A sum of squares for free fermions on a graph of seven sites and seven bonds

The c are fermion operators, and n = c†c. There are N particles. Enclose the lowest eigenvalue E₀ of
  H = −(3c†₁c₂ + 3c†₂c₃ + 3c†₂c₄ + c†₃c₅ + 2c†₃c₆ + 2c†₄c₆ + c†₄c₇ + h.c.); N = 4

Bounds are rounded outwards (lower ones down, upper ones up). Unless stated otherwise, percentages come from the rounded numbers as printed.

The aim is to write the energy as a constant plus squares A†A, whose means cannot be negative. H is unchanged by complex conjugation and the site permutation (3 4)(5 7). Average the ground state over the group that these generate, and write ≃ between operators that then have equal means. Then H ≃ −6c†₁c₂ − 12c†₂c₃ − 4c†₃c₅ − 8c†₃c₆. Take
  A₁ = 2c₁ − 2c₂ + c₆
    A₁†A₁ = 4n₁ + 4n₂ + n₆ − (4c†₁c₂ − 2c†₁c₆ + 2c†₂c₆ + h.c.) ≃ 4n₁ + 4n₂ + n₆ − 8c†₁c₂ + 4c†₁c₆ − 4c†₂c₆
  A₂ = 3c₁ − 6c₂ + 4c₃ + 6c₄ − 4c₆ − 2c₇
    A₂†A₂ = 9n₁ + 36n₂ + 16n₃ + 36n₄ + 16n₆ + 4n₇ − (18c†₁c₂ − 12c†₁c₃ − 18c†₁c₄ + 12c†₁c₆ + 6c†₁c₇ + 24c†₂c₃ + 36c†₂c₄ − 24c†₂c₆ − 12c†₂c₇ − 24c†₃c₄ + 16c†₃c₆ + 8c†₃c₇ + 24c†₄c₆ + 12c†₄c₇ − 8c†₆c₇ + h.c.) ≃ 9n₁ + 36n₂ + 52n₃ + 4n₅ + 16n₆ − 36c†₁c₂ + 60c†₁c₃ − 12c†₁c₅ − 24c†₁c₆ − 120c†₂c₃ + 24c†₂c₅ + 48c†₂c₆ + 48c†₃c₄ − 24c†₃c₅ − 80c†₃c₆ − 16c†₃c₇ + 16c†₅c₆
  A₃ = 8c†₁ + 6c†₂ − 5c†₆ − 2c†₇
    A₃†A₃ = 129 − 64n₁ − 36n₂ − 25n₆ − 4n₇ − (48c†₁c₂ − 40c†₁c₆ − 16c†₁c₇ − 30c†₂c₆ − 12c†₂c₇ + 10c†₆c₇ + h.c.) ≃ 129 − 64n₁ − 36n₂ − 4n₅ − 25n₆ − 96c†₁c₂ + 32c†₁c₅ + 80c†₁c₆ + 24c†₂c₅ + 60c†₂c₆ − 20c†₅c₆
  A₄ = 4c†₁ + 9c†₂ + 8c†₃ + 7c†₄ + 7c†₆
    A₄†A₄ = 259 − 16n₁ − 81n₂ − 64n₃ − 49n₄ − 49n₆ − (36c†₁c₂ + 32c†₁c₃ + 28c†₁c₄ + 28c†₁c₆ + 72c†₂c₃ + 63c†₂c₄ + 63c†₂c₆ + 56c†₃c₄ + 56c†₃c₆ + 49c†₄c₆ + h.c.) ≃ 259 − 16n₁ − 81n₂ − 113n₃ − 49n₆ − 72c†₁c₂ − 120c†₁c₃ − 56c†₁c₆ − 270c†₂c₃ − 126c†₂c₆ − 112c†₃c₄ − 210c†₃c₆
  A₅ = 4c†₂ + 8c†₃ − c†₄ + 9c†₅ + c†₆
    A₅†A₅ = 163 − 16n₂ − 64n₃ − n₄ − 81n₅ − n₆ − (32c†₂c₃ − 4c†₂c₄ + 36c†₂c₅ + 4c†₂c₆ − 8c†₃c₄ + 72c†₃c₅ + 8c†₃c₆ − 9c†₄c₅ − c†₄c₆ + 9c†₅c₆ + h.c.) ≃ 163 − 16n₂ − 65n₃ − 81n₅ − n₆ − 56c†₂c₃ − 72c†₂c₅ − 8c†₂c₆ + 16c†₃c₄ − 144c†₃c₅ − 14c†₃c₆ + 18c†₃c₇ − 18c†₅c₆
  (Σn − 4) ≃ −4 + n₁ + n₂ + 2n₃ + 2n₅ + n₆, whose mean is 0
Let W = 6A₁†A₁ + 2A₂†A₂ + A₃†A₃ + A₄†A₄ + A₅†A₅ + 37(Σn − 4), and compare it with the energy term by term:
operator | coefficient in W | in 48H
c†₁c₂ | 6·(−8) + 2·(−36) − 96 − 72 = −288 | −288
c†₂c₃ | 2·(−120) − 270 − 56 = −566 | −576
c†₃c₅ | 2·(−24) − 144 = −192 | −192
c†₃c₆ | 2·(−80) − 210 − 14 = −384 | −384
n₁ | 6·4 + 2·9 − 64 − 16 + 37 = −1 | 0
c†₁c₆ | 6·4 + 2·(−24) + 80 − 56 = 0 | 0
n₂ | 6·4 + 2·36 − 36 − 81 − 16 + 37 = 0 | 0
c†₂c₆ | 6·(−4) + 2·48 + 60 − 126 − 8 = −2 | 0
n₆ | 6 + 2·16 − 25 − 49 − 1 + 37 = 0 | 0
c†₁c₃ | 2·60 − 120 = 0 | 0
c†₁c₅ | 2·(−12) + 32 = 8 | 0
c†₂c₅ | 2·24 + 24 − 72 = 0 | 0
n₃ | 2·52 − 113 − 65 + 37·2 = 0 | 0
c†₃c₄ | 2·48 − 112 + 16 = 0 | 0
c†₃c₇ | 2·(−16) + 18 = −14 | 0
c†₅c₆ | 2·16 − 20 − 18 = −6 | 0
n₅ | 2·4 − 4 − 81 + 37·2 = −3 | 0
1 | 129 + 259 + 163 + 37·(−4) = 403 | 0
So 48H ≃ W − 403 + n₁ + 3n₅ − 8c†₁c₅ − 10c†₂c₃ + 2c†₂c₆ + 14c†₃c₇ + 6c†₅c₆. As ⟨W⟩ ≥ 0 and products of n's have means in [0, 1] and the other terms in [−½, ½], E₀ ≥ (−403 − 4 − 5 − 1 − 7 − 3)/48 = −141/16 = −8.8125.

For an upper bound, take the product (unnormalized; a ket lists its sites' occupations, and its own creation operators stand in the order of those sites):
  3|111010⟩ − |111001⟩ − 3|110110⟩ − 7|101110⟩ + 2|101101⟩ + 4|101011⟩ − 5|100111⟩ − 6|011110⟩ + 2|011101⟩ + 5|011011⟩ − 5|010111⟩ − 4|001111⟩ on sites 1, 2, 3, 4, 5 and 6, with ⟨c†₁c₂⟩ = 91/219, ⟨c†₂c₃⟩ = 41/219, ⟨c†₂c₄⟩ = 43/219, ⟨c†₃c₅⟩ = 20/219, ⟨c†₃c₆⟩ = 65/219, ⟨c†₄c₆⟩ = 58/219
  |0⟩ on site 7
The blocks are created one after another. Between two of them, hopping has mean 0, and densities are independent. This gives −6·(91/219) − 6·(41/219) − 6·(43/219) − 2·(20/219) − 4·(65/219) − 4·(58/219) = −1582/219 from the hopping. So ⟨H⟩ = −1582/219 ≤ −7.2237.

Hence −8.8125 ≤ E₀ ≤ −7.2237, a gap of 22% of the energy that the trial state gains by hopping (7.224). Numerically (uncertified) E₀ ≈ −8.3485, so the upper bound has 71% of the slack. Of the unrounded lower bound's slack in the ground state, in shares rounded to add up, the squares in turn hold 5%, 1%, 6%, 2%, 5%, and the leftover terms 81%.